Error bounds on the electron repulsion of cis-nitrous acid

cis-Nitrous acid, HONO, is a chain H–O–N–O′ with dihedral angle τ (0° is cis), with z pointing from O to N and H in the yz plane on the +y side. It has O–H = 0.99 Å, O–N = 1.37 Å, O′–N = 1.18 Å, ∠HON = 106°, ∠O′NO = 114° and τ = 0°. Ĥ is the Coulomb Hamiltonian of 14 electrons (10 more are frozen) in 10 orbitals: 6a′² 7a′² 8a′² 1a″² 9a′² 2a″² 10a′² of Hartree–Fock (RHF) in cc-pVDZ, and the lowest 3 of the 4 virtual combinations closest to the STO-3G space. Its rounded integrals define a finite-basis problem, not the continuum one. Energies are in mEh, with totals counted from E(RHF) = −204.660 Eh. The Fock levels are 6a′ −963 (36% on N), 7a′ −774 (51% on O′), 8a′ −743 (36% on O′), 1a″ −690 (38% on N), 9a′ −604 (51% on O), 2a″ −526 (63% on O), 10a′ −466 (52% on O′), 3a″ 151 (58% on N), 11a′ 451 (39% on N) and 12a′ 497 (42% on H). Percentages are uncertified weights of orbitals on atoms and, below, of vectors in excitations i → a of the RHF determinant (only the largest are listed).

ψ is the lowest of 2528 ¹A′ states (in Cs), and A is the electron repulsion, Σ1/r_ij over pairs of the 14 active electrons (in Eh). Operators are projected on these states. Enclose ⟨A⟩ in ψ from the means E, a and standard deviations σ, Δ of Ĥ, A in trial states φ: Ritz vectors in the Hartree–Fock determinant's Krylov spaces. A sharp floor under the second level may be used. Bounds are rounded outwards. Widths are taken from the printed bounds; other table entries, intermediate steps and diagnostics use unrounded values.

As an exception, ratios quoted in the text come from the printed numbers. Bounds on sin θ are rounded up, and the worst-case cos θ down.

On the ¹A′ states, verified factorizations give A₋ = 35.99 ≤ A ≤ A₊ = 44.86. The determinant's Δ² = 1.14² is 22% 9a′ → 12a′, 21% 6a′ → 11a′ and 17% 7a′ → 12a′, and its σ² = 386² is 11% 1a″² → 3a″², 7.8% 8a′ 1a″ → 3a″ 11a′ and 6.3% 2a″² → 3a″². The second ¹A′ level (65% 2a″ → 3a″), rounded down, is β = 204. A verified Cholesky factorization of Ĥ − β plus a rank-one term proves that only ψ lies below it (this step needs the whole matrix, and is not timed below).

Write ψ = φ cos θ + χ sin θ, with χ ⊥ φ. Any admixture of levels above β adds to the spread of φ's energy, so (Temple, Eckart) tan θ ≤ σ/(β − E), which for Krylov 2 is 170.8/(204 + 86.1): at worst, sin θ = 0.508 and cos θ = 0.8613. If B ⪰ 0 has mean b in φ, Cauchy–Schwarz gives ⟨B⟩ ≥ ⟨ψ|B|φ⟩²/b ≥ (b cos θ − Δ sin θ)²/b for a positive bracket (Weinhold). Here a = 38.042 and Δ = 1.040. For B = A − 35.99 the bracket is 2.052×0.8613 − 1.040×0.508 = 1.239, so ⟨A⟩ ≥ 35.99 + 1.239²/2.052 ≈ 36.7. For B = 44.86 − A the bracket is 6.818×0.8613 − 1.040×0.508 = 5.344, so ⟨A⟩ ≤ 44.86 − 5.344²/6.818 ≈ 40.7.

The same steps for each trial state, with the milliseconds taken to find it, give:
φ | dimension | ms | E | σ | a | Δ | sin θ ≤ | lower | upper
RHF | 1 | <0.1 | 0.0 | 386 | 38.166 | 1.14 | 0.885 | A₋ | 44.19
Krylov 2 | 2 | 10 | −86.1 | 171 | 38.042 | 1.04 | 0.508 | 36.74 | 40.67
Krylov 4 | 4 | 20 | −101.7 | 67.7 | 38.006 | 1.03 | 0.217 | 37.50 | 38.76
Krylov 6 | 6 | 30 | −103.6 | 35.3 | 37.998 | 1.03 | 0.114 | 37.74 | 38.32
Krylov 8 | 8 | 39 | −104.1 | 18.5 | 37.994 | 1.04 | 0.0600 | 37.86 | 38.15
Krylov 12 | 12 | 52 | −104.4 | 4.60 | 37.994 | 1.03 | 0.0150 | 37.962 | 38.027
Krylov 16 | 16 | 66 | −104.4 | 0.929 | 37.996 | 1.04 | 0.00302 | 37.989 | 38.003
Krylov 24 | 24 | 97 | −104.4 | 0.0291 | 37.99605 | 1.04 | 9.45×10⁻⁵ | 37.99585 | 37.99625

The RHF value, 38.165729, is first excluded by Krylov 8, and Krylov 24 proves that correlation in this space lowers ⟨A⟩ by 0.16947 to 0.16988 Eh. The width at Krylov 24 is 0.24% of 0.170, the distance from RHF's 38.166 to the uncertified true 37.996.

Diagonalization (uncertified) gives E₀ = −104.37 and ⟨A⟩ = 37.996056, and locates the slack. For some of the trial states, the table compares the bound on sin θ that an exact E₀ would allow with the true value, and then shows what the error χ is made of and how much it changes ⟨A⟩:
φ | E − E₀ | Eckart's √((E − E₀)/(β − E₀)) | true sin θ | χ | unsigned cosine of χ and (A − a)φ | linear term, sin 2θ ⟨χ, Aφ⟩ | ⟨A⟩ − a
Krylov 2 | 18 | 0.25 | 0.14 | 46% doubles | 0.20 | −0.057 | −0.046
Krylov 4 | 2.6 | 0.093 | 0.065 | 62% singles | 0.089 | −0.012 | −0.0099
Krylov 6 | 0.75 | 0.050 | 0.039 | 69% singles | 0.037 | −0.0030 | −0.0024
Krylov 8 | 0.22 | 0.027 | 0.021 | 69% singles | 0.044 | 0.0020 | 0.0022
Krylov 12 | 0.014 | 0.0068 | 0.0052 | 80% singles | 0.21 | 0.0023 | 0.0023

At Krylov 4, the bound on sin θ is 3.3 times the truth: it allows for an error only 308 above E₀, while the root-mean-square excitation is 1040.

With Krylov 24's sin θ ≤ 9.45×10⁻⁵, other observables are bounded too:
observable | range | RHF | a | Δ | lower | upper
quadrupole moment Θ_xx, ½Σq(3x² − r²) over all charges q, about the centre of nuclear charge (in ea₀²) | [−7.9, 9.1] | 1.0087 | 0.86562 | 1.89 | 0.86525 | 0.86598
O–N midpoint density, the density of all electrons halfway between those nuclei (in a₀⁻³) | [0.153, 0.369] | 0.365 | 0.361176 | 0.0296 | 0.361170 | 0.361182

Varying O–N, with new orbitals, Krylov 24 gives:
O–N | β − E | σ | sin θ ≤ | range | a | Δ | lower | upper
1.20 Å | 371 | 0.0126 | 3.39×10⁻⁵ | [36.94, 46.66] | 38.96074 | 1.08 | 38.96066 | 38.96081
1.37 Å | 308 | 0.0291 | 9.45×10⁻⁵ | [35.99, 44.86] | 37.99605 | 1.04 | 37.99585 | 37.99625
1.60 Å | 206 | 0.0461 | 0.000224 | [34.86, 42.64] | 36.81264 | 0.984 | 36.81220 | 36.81309
1.80 Å | 139 | 0.228 | 0.00164 | [33.99, 41.8] | 35.8810 | 0.945 | 35.8778 | 35.8842
2.20 Å | 62 | 1.80 | 0.0289 | [32.45, 40.89] | 34.34 | 0.898 | 34.28 | 34.40

So ⟨A⟩ falls at each step from 1.20 Å to 2.20 Å.